The monomer–dimer gas on the triangular lattice with second neighbours

The infinite triangular lattice with second neighbours has a site at each integer (r₁,r₂). Sites that differ by (1,0), (0,1) or (1,−1) share a bond of type 1, and those that differ by (1,1), (2,−1) or (1,−2) share a bond of type 2. Dimers cover bonds, no two sharing a site, with activity 2z on type 1 and z on type 2, where z = 1. Bound the pressure p = lim (ln Z)/N per site.

Bounds are rounded outwards (lower ones down, upper ones up), and the gaps between them come from the printed numbers.

By Heilmann–Lieb the matching polynomial's roots are real, with squares x ≤ 4×17 = 68, as a path continues along bonds of total weight at most 17. So p is the mean of g(x) = ½ ln(1 + x), whose derivatives alternate in sign. By Godsil, ⟨xᵏ⟩ counts closed walks of length 2k on the tree of self-avoiding paths, each outward step weighted by its activity over z.

From any site, the paths of 1, 2, … steps weigh 18, 294, 4554, 68394, and the closed walks of 2, 4, … steps 18, 18² + 6×2×16 + 6×17 = 618, 18³ + 2×18×294 + 6×2×16² + 6×17² + 4554 = 25776, then 1180986 and 57163188.
With ten rings of 3 bonds per cell, of total weight 42, the mean first departs from that on the tree of all non-reversing paths at k = 3: 26028 − 6×42 = 25776.

For k = 0, 1, …, the moments mₖ = ⟨xᵏ⟩ begin 1, 18, 618, 25776, 1180986, 57163188, 2867672736, 147512741016. The means of (68 − x)xᵏ begin 50, 606, 16248, 571782, 23143860, 1019424048.

A Gauss, Radau or Lobatto rule replaces the spectrum by a few weighted nodes with the same moments up to order K, fixing none, one or both ends of x's range as nodes. The others are the roots of a polynomial that is orthogonal under the weight which vanishes at those ends. The rule integrates a Hermite interpolant of g, whose remainder has one sign, so rules with a node at 0 give lower bounds and the others upper bounds.
K = 1: Lobatto gives (25/34) g(0) + (9/34) g(68), so p ≥ 0.560.
   Gauss gives g(18), so p ≤ 1.473.
K = 2: Radau gives (49/103) g(0) + (54/103) g(103/3), so p ≥ 0.934.
   Radau gives 0.8948 g(303/25) + (147/1397) g(68) ≈ 1.152 + 0.223, so p ≤ 1.375.
K = 3: Lobatto gives 0.40291 g(0) + 0.54875 g(2708/101) + 0.048339 g(68) ≈ 0 + 0.912 + 0.102, so p ≥ 1.014.
   Gauss, from the roots of 49x² − 2442x + 13674, gives 0.6871 g(6.429) + 0.312912 g(43.4079) ≈ 0.689 + 0.594, so p ≤ 1.283.
K = 4: Radau, from the roots of 2279x² − 148005x + 1817977, gives 0.3093 g(0) + 0.4835 g(16.45) + 0.2072 g(48.49) ≈ 0 + 0.691 + 0.404, so p ≥ 1.095.
   Radau, from the roots of 37097x² − 1561901x + 6875199, gives 0.6175 g(4.994) + 0.35914 g(37.109) + 0.02336 g(68) ≈ 0.5529 + 0.6537 + 0.0495, so p ≤ 1.257.
K = 5: Lobatto, from the roots of x² − 57.39x + 595.2, gives 0.2775 g(0) + 0.4609 g(13.59) + 0.2502 g(43.80) + 0.01142 g(68) ≈ 0 + 0.6177 + 0.4757 + 0.0242, so p ≥ 1.117.
   Gauss, from the roots of 562309x³ − 44914904x² + 867032309x − 2343247674, gives 0.50371 g(3.2172) + 0.3484 g(25.14) + 0.14792 g(51.514) ≈ 0.3625 + 0.5685 + 0.2930, so p ≤ 1.224.

Gaps are relative to the last row's midpoint, p ≈ 1.18.
K | p ≥ | p ≤ | gap/p
6 | 1.144 | 1.214 | 5.9%
7 | 1.152 | 1.201 | 4.2%
These rules and 7 exact moments took 0.7 s. The Mayer series begins 9 − 309/2 + 4296 − 590493/4 ≈ −143473, with growing terms. Over a range of z, K = 7 gives:
z | p ≥ | p ≤
1/4 | 0.6768 | 0.6825
1/2 | 0.904 | 0.925
1 | 1.152 | 1.201
2 | 1.412 | 1.504
4 | 1.678 | 1.826
10 | 2.035 | 2.268

The covered share of the sites is ρ = ⟨zx/(1 + zx)⟩. Its derivatives in x alternate too, and the rules without the top node are Padé approximants. These are the first few.
ρ ≤ 18z/(1 + 18z) ≤ 0.9474
ρ ≥ 54z/(3 + 103z) ≥ 0.5094
ρ ≤ (882z + 13674z²)/(49 + 2442z + 13674z²) ≤ 0.9005
ρ ≥ (41022z + 1255668z²)/(2279 + 148005z + 1817977z²) ≥ 0.6587
K = 7 gives 0.73 ≤ ρ ≤ 0.84. The Bethe approximation, which ignores rings, gives p ≈ 1.1826, and that is not excluded by the bounds.